Temple's bound for He₄H₅¹²⁺ as a centred tetrahedron with a larger concentric tetrahedron

Nucleus 1 (charge 1) is at the origin; nuclei 2–5 (charge 2) are 1.6 from the origin along (1,1,1), (1,−1,−1), (−1,1,−1) and (−1,−1,1); nuclei 6–9 (charge 1) are 3.2 from the origin along (1,1,1), (1,−1,−1), (−1,1,−1) and (−1,−1,1). They are held fixed. An electron in ℝ³, at distances r₁, …, r₉ from them, has H = −½Δ − 1/r₁ − 2/r₂ − 2/r₃ − 2/r₄ − 2/r₅ − 1/r₆ − 1/r₇ − 1/r₈ − 1/r₉ in atomic units. We enclose its ground energy E from a trial function's mean ⟨H⟩ and variance σ².

Bounds are rounded outwards (lower ones down, upper ones up), and gaps come from the printed numbers. Each basis's ⟨H⟩ and Eckart's numerator are rounded up, and ρ and Eckart's denominator down.

The point group Td makes the sites within {2–5} and {6–9} equivalent. The distances, which the sums use unrounded, are
site | to 1 | to 2–5 | to 6–9 | others' charge/distance, summed | ⟨H⟩ in its 1s orbital
1 | – | 1.6 (×4) | 3.2 (×4) | 6.25 | −6.21
2 | 1.6 | 2.61 (×3) | 1.6, 4.03 (×3) | 4.29 | −6.28
6 | 3.2 | 1.6, 4.03 (×3) | 5.23 (×3) | 3.63 | −3.99

The ground state has no node, so the group leaves it unchanged, and all trial functions below are invariant too. If ρ is at most the next level of that symmetry, then ⟨(H−E)(H−ρ)⟩ ≥ 0, so E ≥ ⟨H⟩ − σ²/(ρ − ⟨H⟩) once ⟨H⟩ < ρ. Birman–Schwinger with N Sturmian shells on each of the 9 sites and a bounded tail certifies these floors under the first three such levels:
N | lowest | second | third | time
2 | −16.1 | −12.6 | −12.6 | 20 ms
4 | −8.95 | −6.99 | −6.11 | 20 ms
6 | −7.27 | −6.00 | −4.57 | 20 ms
8 | −6.95 | −5.59 | −4.16 | 40 ms
12 | −6.87 | −5.40 | −3.99 | 0.2 s
20 | −6.840 | −5.356 | −3.941 | 4.0 s
So take ρ = −5.36.

As a first trial function u, add up
6e^(−0.25r₁²) + 10e^(−1.2r₁²) + 3e^(−8r₁²);
−e^(−0.25rᵢ²) + 6e^(−1.2rᵢ²) + 7e^(−8rᵢ²) for i = 2–5.
With T = −½Δ and V = T − H, normalized u has ⟨T⟩ = 1.09, ⟨V⟩ = 7.88, ‖Tu‖² = 5.58, 2⟨Tu,Vu⟩ = 26.36 and ⟨V²⟩ = 68.99. So ⟨H⟩ is in [−6.80, −6.79] and σ² = ‖Hu‖² − ⟨H⟩² ≈ 5.58 − 26.36 + 68.99 − 46.10, from unrounded integrals, is at most 2.11, which gives E ≥ −6.80 − 2.11/1.43 ≥ −8.28.

Now give each site Gaussians with exponents 0.06×2.5ʲ, j = 0–31 for s, 1–10 for p, 1–6 for d and 2–4 for f, and keep their combinations of that symmetry; the interval integrals take 17 s. Temple uses the Ritz vector, and Lehmann's bound is Temple's maximized over the basis, which grows in j or in angular momentum, whichever gives the smaller σ². The split is the percentage of σ² within 0.08 of a site, from 0.08 to 0.8, and beyond 0.8 (uncertified).
basis | size | ⟨H⟩ | σ² ≤ | split | Temple | Lehmann | its gap/(−E)
s, j≤3 | 12 | −6.681 | 1.98 | 39/53/8 | −8.18 | −7.62 | 14%
s, j≤6 | 21 | −6.821 | 1.84 | 85/14/1 | −8.09 | −7.28 | 6.7%
s, j≤10 | 33 | −6.826 | 0.448 | 83/13/4 | −7.14 | −7.00 | 2.5%
s, j≤15 | 48 | −6.8262 | 0.120 | 38/46/16 | −6.909 | −6.894 | 0.99%
sp, j≤15 | 68 | −6.8328 | 0.0496 | 81/13/6 | −6.867 | −6.855 | 0.32%
sp, j≤20 | 83 | −6.83284 | 0.0138 | 32/45/23 | −6.8423 | −6.8412 | 0.12%
spd, j≤20 | 95 | −6.83351 | 0.00487 | 84/11/5 | −6.8369 | −6.8365 | 0.044%
spd, j≤25 | 110 | −6.833519 | 0.00128 | 38/42/20 | −6.83439 | −6.83424 | 0.011%
spdf, j≤25 | 125 | −6.833555 | 0.000480 | 88/8/4 | −6.83389 | −6.83386 | 0.0045%
spdf, j≤31 | 143 | −6.8335551 | 9.83×10⁻⁵ | 40/38/22 | −6.833622 | −6.833606 | 0.00074%
In the last row Temple's bound is 9.83×10⁻⁵/1.47 ≈ 6.7×10⁻⁵ under ⟨H⟩, and beats the Sturmian floor −6.840.

Raising the top exponent from 5.3×10⁸ to 1.3×10¹¹ divides σ² by 4.9 and lifts Temple's bound by 0.00027, while the unrounded ⟨H⟩ moves by less than 10⁻⁹. A missing cusp costs variance in proportion to (charge × ψ)² at the site. The best ψ has |ψ| = 0.58 at {1}, |ψ| = 0.55 at {2–5} and |ψ| = 0.017 at {6–9}, which, counting every site, predicts shares of 6%, 93% and <1%; within 0.08 of the sites, the row spdf, j≤25 has 7%, 93% and <1%. In the row s, j≤6, Lehmann's vector cuts Temple's error, measured from −6.8335551, 2.8-fold although only 78% of it is the wanted state; 21% is the last row's second Ritz state, at −5.34.

Leaving out some of the 143 functions moves the two unrounded bounds as follows:
left out | ⟨H⟩ rises by | Lehmann falls by
j>10 | 2.5×10⁻⁵ | 0.079
exponents up to 0.15 | 2.1×10⁻⁷ | 1.4×10⁻⁶
p | 0.0015 | 0.0081
d | 0.00011 | 0.0014
f | 3.5×10⁻⁵ | 0.00037
those on {1} | 0.017 | 0.0089
those on {2–5} | 0.14 | 0.085
those on {6–9} | 6.7×10⁻⁵ | 0.00037

The second level's floor from N = 4, −6.99, is under E itself and can't serve as ρ. With ρ = −6 from N = 6, Temple's last gap would be 0.00012 in place of 6.7×10⁻⁵. Ignoring symmetry, ρ couldn't exceed the first excited level, about −6.244 (uncertified), which would widen the gap at least 2.4-fold. Lehmann's method with two levels under ρ = −3.95 gives E ≥ −6.833581. Its floor for the second level of this symmetry, with the second Ritz value, puts that level in [−5.34343, −5.34331], which is [1.49012, 1.49028] above E. By Eckart's inequality, at most (⟨H⟩ − E)/(ρ − E) ≤ 2.6×10⁻⁵/1.47 ≤ 1.8×10⁻⁵ of the last Ritz vector's squared norm lies outside the true state. Altogether −6.833581 ≤ E ≤ −6.8335551.